The dipole moment μ_z of MgF⁺ from energy bounds alone

MgF⁺ has a bond of 1.71 Å, with z pointing from Mg to F. Ĥ is the Coulomb Hamiltonian of 8 electrons (12 more are frozen) in 8 orbitals: 5σ² 6σ² 2π⁴ of Hartree–Fock (RHF) in cc-pVTZ, and the 4 virtual combinations closest to the ANO-RCC-MB space. Its rounded integrals define a finite-basis problem, not the continuum one. Energies are in mEh, with totals counted from E(RHF) = −298.862 Eh. The Fock levels are 5σ −1660 (92% on F), 6σ −778 (96% on F), 2π −752 (97% on F), 7σ −275 (98% on Mg), 3π −126 (98% on Mg) and 8σ 31 (90% on Mg). Percentages are uncertified weights of orbitals on atoms and, below, of vectors in excitations i → a of the RHF determinant (only the largest are listed).

ψ is the lowest of 492 ¹A₁ states (in C₂v), and A is the dipole moment μ_z, Σqz over all charges q, about the centre of nuclear charge (in D). Operators are projected on these states. Enclose ⟨A⟩ in ψ from the concavity of the lowest energy of Ĥ + λA, using a sharp floor under the second level and these trial states, found anew at each λ in fixed orbitals: configuration interaction truncated by excitation rank. Bounds are rounded outwards. Widths are taken from the printed bounds; other table entries, intermediate steps and diagnostics use unrounded values.

As exceptions, the worked example's bounds on ⟨A⟩, its δ, each λ* and ratios quoted in the text come from the printed numbers. The Ritz bound U is rounded up, and Temple's L down.

Shell by shell, RHF gives 25.831 (frozen electrons) − 2×4.418 (5σ) − 2×4.481 (6σ) − 4×4.448 (2π) ≈ −9.76. A's spectrum lies between A₋ = −11.3 and A₊ = 56.3. With ψ as a trial state, the lowest ¹A₁ level of Ĥ + λ(A + 9.8) obeys E₀(λ) ≤ E₀(0) + λ(⟨A⟩ + 9.8). So ⟨A⟩ is enclosed by a Ritz bound U ≥ E₀(0) and Temple's L = E − σ²/(β − E) ≤ E₀(±λ), where E and σ are a trial state's mean energy and spread. β is the second level (at λ = 0, 89% 6σ → 7σ) rounded down, and is proved by an untimed Cholesky factorization after lifting the lowest state. λ is in mEh per D.

CISDT (159 functions) has U = −9.668. At λ = 2, L = −9.0035 − 5.8533²/(266 + 9.0035) ≈ −9.129, so ⟨A⟩ ≥ −9.8 + (−9.129 + 9.668)/2 ≈ −9.54. At λ = −2, L = −10.5263 − 5.6702²/(226 + 10.5263) ≈ −10.663, so ⟨A⟩ ≤ −9.8 + (−9.668 + 10.663)/2 ≈ −9.30.
λ | E | σ | β | L | ⟨A⟩
−10 | −16.658 | 5.85 | 141 | −16.876 | ≤ −9.07
−5 | −12.242 | 5.61 | 195 | −12.395 | ≤ −9.25
−2 | −10.526 | 5.67 | 226 | −10.663 | ≤ −9.30
−1 | −10.072 | 5.71 | 236 | −10.204 | ≤ −9.26
−0.5 | −9.864 | 5.73 | 241 | −9.995 | ≤ −9.14
0 | −9.668 | 5.75 | 247 | −9.798 | –
0.5 | −9.485 | 5.78 | 252 | −9.613 | ≥ −9.69
1 | −9.313 | 5.80 | 256 | −9.441 | ≥ −9.58
2 | −9.004 | 5.85 | 266 | −9.129 | ≥ −9.54
5 | −8.319 | 6.03 | 295 | −8.439 | ≥ −9.56
10 | −7.874 | 6.34 | 338 | −7.991 | ≥ −9.64

Summed over excited states, the uncertified curvature −E₀″(0) is χ = 2×1.75²/257 (89% 6σ → 7σ) + 2×1.81²/388 (85% 2π → 3π) + 2×1.30²/484 (89% 6σ → 8σ) + … ≈ 0.0481. If the uncertainty δ = U − L(0) = 0.130 and χ stayed constant, ±λ would give a width of 2δ/λ + χλ, which is least, 0.22, at λ* = √(0.260/0.0481) ≈ 2.3. Of the actual 0.24, rounding aside, about 55% comes from the errors of L, 43% from curvature and the rest from the error of U.

For each trial space, trying round λ in a range set by λ*, the excitation gap and A's spread, and with the width in units of 0.335, the distance from RHF's −9.757 to the uncertified true −9.422:
trial | dimension | ms each | δ | λ* | best λ tried | lower | upper | width
RHF | 1 | <0.1 | 56 | 48 | 50, −10 | −11 | 1 | 36
CISD | 51 | 0.5 | 8.2 | 18 | 20, −10 | −10.0 | −7.6 | 7.2
CISDT | 159 | 1 | 0.13 | 2.3 | ±2 | −9.54 | −9.30 | 0.72
CISDTQ | 333 | 5 | 0.012 | 0.71 | 1, −0.5 | −9.457 | −9.383 | 0.22
CISDTQ5 | 441 | 24 | 0.00079 | 0.18 | ±0.2 | −9.431 | −9.412 | 0.057

From CISDT to CISDTQ5, δ shrinks 160-fold and the width 13-fold. The RHF value, −9.7572, is first excluded by CISDT, and CISDTQ5 proves that correlation in this space raises ⟨A⟩ by 0.326 to 0.346 D. ⟨A⟩ is negative, as CISD is the first to prove. Of the uncertified shift, 0.335, changes of occupation (chiefly 6σ −0.007, 2π −0.010, 7σ +0.005, 3π +0.009 and 8σ +0.005) supply 0.150. The other 0.185 is off-diagonal, A_pq times the density matrix, with its largest terms from 6σ–7σ (2×1.15×0.0411 ≈ 0.095), 2π–3π (4×0.755×0.0312 ≈ 0.094) and 6σ–8σ (2×0.963×0.0151 ≈ 0.029).

Varying Mg–F, with new orbitals but λ kept near its best value above, CISDTQ5 gives:
Mg–F | RHF value | β − U | δ | λ | lower | upper
1.50 Å | −8.65 | 293 | 0.00063 | ±0.2 | −8.431 | −8.417
1.71 Å | −9.76 | 257 | 0.00079 | ±0.2 | −9.431 | −9.412
2.00 Å | −11.33 | 194 | 0.00083 | ±0.1 | −10.713 | −10.685
2.30 Å | −12.9 | 136 | 0.00060 | ±0.1 | −11.491 | −11.453
2.70 Å | −14.61 | 95 | 0.00019 | ±0.1 | −10.124 | −10.044

So ⟨A⟩ is lower at 2.30 Å than at any other value shown.